The order of the low levels of BHe₂⁷⁺ (line, R = 0.8 bohr)

Two electrons move in the continuum around fixed nuclei: He(1), B and He(2) lie on a line in that order, with spacing R, where R = 0.8. In atomic units Ĥ = h₁ + h₂ + 1/r₁₂, with h = −∇²/2 − 2/r_He(1) − 5/r_B − 2/r_He(2). Energies omit the nuclear repulsion, 2·10/0.8 + 4/1.6 = 27.5. The point group is D∞h, of whose rotations about the z axis only multiples of 45° are used to sort the states. Levels are numbered 1¹Σg⁺, 2¹Σg⁺, … in each sector. How much of their order can be proved?

Bounds are rounded outwards (lower ones down, upper ones up). Gaps come from the printed numbers.

The states of h below −2.01 are counted by the eigenvalues above 1 of its Birman–Schwinger kernel. Expanding that in 1950 Sturmians, with a bound on the rest, shows that eigenvalue number 31 is at most 0.953, so there are only 30: 6×σg + 4×σu + 4×πu + 2×πg + 2×δg + δu + φu. Gaussian orbitals |i⟩ approximate those, and σu + 3×σg + 2×πu + πg + δg more allow for correlation. Bounds on their residuals prove h ≥ Σ eᵢ|i⟩⟨i| − 2.01(1 − P), where P projects on all 42. These are the main ones used below, with their radius about the centre of charge, their mean inverse distance from each kind of centre (which shows where they sit) and their e:

orbital | √⟨r²⟩ | ⟨1/r_He(1)⟩ | ⟨1/r_B⟩ | e
1σg | 0.348 | 1.26 | 4.99 | −17.521
1σu | 0.838 | 1.70 | 1.48 | −9.006
2σg | 0.980 | 1.55 | 1.64 | −7.767
1πu | 0.872 | 1.01 | 1.51 | −6.955
3σg | 1.2 | 1.04 | 1.05 | −5.016
1πg | 1.4 | 0.89 | 0.90 | −4.350
2σu | 1.7 | 0.82 | 0.87 | −4.085
1δg | 1.5 | 0.70 | 0.82 | −3.840
4σg | 2.0 | 0.68 | 0.82 | −3.621
2πu | 1.9 | 0.62 | 0.80 | −3.574
3σu | 1.8 | 0.79 | 0.70 | −2.870

Without repulsion a configuration has its bare energy, the sum of its e. A state with an electron outside P is only known to lie above −17.521 − 2.01 = −19.531, a ceiling on every bound from these orbitals. Bazley's projection restores part of the repulsion: by Cauchy–Schwarz, 1/r₁₂ is at least the operator that is (Q r₁₂ Q)⁻¹ on a set Q of configurations and 0 elsewhere, so that replacement lowers every level. Here Q holds all 1764 products, and the true Ĥ in the same space gives upper bounds (29 s). Each gap is relative to the level's distance below the one-electron ion at −17.519.

level | leading configuration (uncertified) | its bare energy | lower | upper | gap
1¹Σg⁺ | (1σg)² 98% | −17.521 − 17.521 = −35.042 | −32.341 | −32.066 | 1.9%
1³Σu⁺ | 1σg 1σu over 99% | −17.521 − 9.006 = −26.527 | −25.283 | −25.245 | 0.49%
1¹Σu⁺ | 1σg 1σu 98% | −17.521 − 9.006 = −26.527 | −25.116 | −25.022 | 1.3%
1³Σg⁺ | 1σg 2σg over 99% | −17.521 − 7.767 = −25.288 | −24.167 | −24.145 | 0.33%
2¹Σg⁺ | 1σg 2σg 97% | −17.521 − 7.767 = −25.288 | −23.931 | −23.828 | 1.6%
1³Πu | 1σg 1πu 98% | −17.521 − 6.955 = −24.476 | −23.225 | −23.200 | 0.44%
1¹Πu | 1σg 1πu 97% | −17.521 − 6.955 = −24.476 | −23.068 | −23.010 | 1.1%
2³Σg⁺ | 1σg 3σg 98% | −17.521 − 5.016 = −22.537 | −21.610 | −21.589 | 0.52%
3¹Σg⁺ | 1σg 3σg 97% | −17.521 − 5.016 = −22.537 | −21.587 | −21.553 | 0.84%
1³Πg | 1σg 1πg 98% | −17.521 − 4.350 = −21.871 | −21.038 | −21.017 | 0.60%
1¹Πg | 1σg 1πg 98% | −17.521 − 4.350 = −21.871 | −21.031 | −21.007 | 0.69%
2³Σu⁺ | 1σg 2σu 97% | −17.521 − 4.085 = −21.606 | −20.891 | −20.846 | 1.4%
2¹Σu⁺ | 1σg 2σu 94% | −17.521 − 4.085 = −21.606 | −20.847 | −20.767 | 2.5%
1³Δg | 1σg 1δg 97% | −17.521 − 3.840 = −21.361 | −20.602 | −20.582 | 0.65%
1¹Δg | 1σg 1δg 97% | −17.521 − 3.840 = −21.361 | −20.598 | −20.577 | 0.69%
3³Σg⁺ | 1σg 4σg 97% | −17.521 − 3.621 = −21.142 | −20.516 | −20.494 | 0.74%
4¹Σg⁺ | 1σg 4σg 93% | −17.521 − 3.621 = −21.142 | −20.453 | −20.396 | 2.0%
2³Πu | 1σg 2πu 96% | −17.521 − 3.574 = −21.095 | −20.410 | −20.388 | 0.77%
2¹Πu | 1σg 2πu 92% | −17.521 − 3.574 = −21.095 | −20.358 | −20.316 | 1.5%
3³Σu⁺ | 1σg 3σu 99% | −17.521 − 2.870 = −20.391 | −19.770 | −19.704 | 3.0%
3¹Σu⁺ | 1σg 3σu 97% | −17.521 − 2.870 = −20.391 | −19.761 | −19.691 | 3.2%

The same calculation puts every other level at −19.682 or above, so exactly 7·1 + 4·2 + 6·3 + 4·6 = 57 states lie lower, counting each level's spin and spatial degeneracy. The proved order is 1¹Σg⁺ < 1³Σu⁺ < 1¹Σu⁺ < 1³Σg⁺ < 2¹Σg⁺ < 1³Πu < 1¹Πu < 2³Σg⁺ < 3¹Σg⁺ < {1³Πg, 1¹Πg} < {2³Σu⁺, 2¹Σu⁺} < {1³Δg, 1¹Δg} < 3³Σg⁺ < {4¹Σg⁺, 2³Πu} < 2¹Πu < {3³Σu⁺, 3¹Σu⁺}, with overlapping enclosures in braces.

Separate Temple–Lehmann bounds with correlated Gaussians narrow 1¹Σg⁺ to [−32.0804239, −32.0803971], 1³Σu⁺ to [−25.2484886, −25.2484597], 1¹Σu⁺ to [−25.0318770, −25.0318388] and 2¹Σg⁺ to [−23.84191, −23.84162].

Where one configuration makes up at least half of both a triplet and a singlet of the same symmetry, the best of these enclosures test Hund's rule. The means are those of the pure configuration in each spin:

configuration | levels | ⟨r₁₂⟩ | ⟨1/r₁₂⟩ | singlet − triplet | lower level
1σg 1σu | 1³Σu⁺, 1¹Σu⁺ | 0.888, 0.802 | 1.31, 1.57 | [0.2165827, 0.2166498] | triplet
1σg 2σg | 1³Σg⁺, 2¹Σg⁺ | 0.983, 0.956 | 1.16, 1.50 | [0.30309, 0.32538] | triplet
1σg 1πu | 1³Πu, 1¹Πu | 0.900, 0.829 | 1.32, 1.57 | [0.132, 0.215] | triplet
1σg 3σg | 2³Σg⁺, 3¹Σg⁺ | 1.18, 1.18 | 0.978, 1.04 | [0.002, 0.057] | triplet
1σg 1πg | 1³Πg, 1¹Πg | 1.31, 1.31 | 0.885, 0.902 | [−0.014, 0.031] | undecided
1σg 2σu | 2³Σu⁺, 2¹Σu⁺ | 1.61, 1.59 | 0.792, 0.896 | [−0.001, 0.124] | undecided
1σg 1δg | 1³Δg, 1¹Δg | 1.43, 1.43 | 0.811, 0.822 | [−0.016, 0.025] | undecided
1σg 4σg | 3³Σg⁺, 4¹Σg⁺ | 1.89, 1.88 | 0.659, 0.758 | [0.041, 0.120] | triplet
1σg 2πu | 2³Πu, 2¹Πu | 1.77, 1.75 | 0.729, 0.815 | [0.030, 0.094] | triplet
1σg 3σu | 3³Σu⁺, 3¹Σu⁺ | 1.73, 1.73 | 0.686, 0.702 | [−0.057, 0.079] | undecided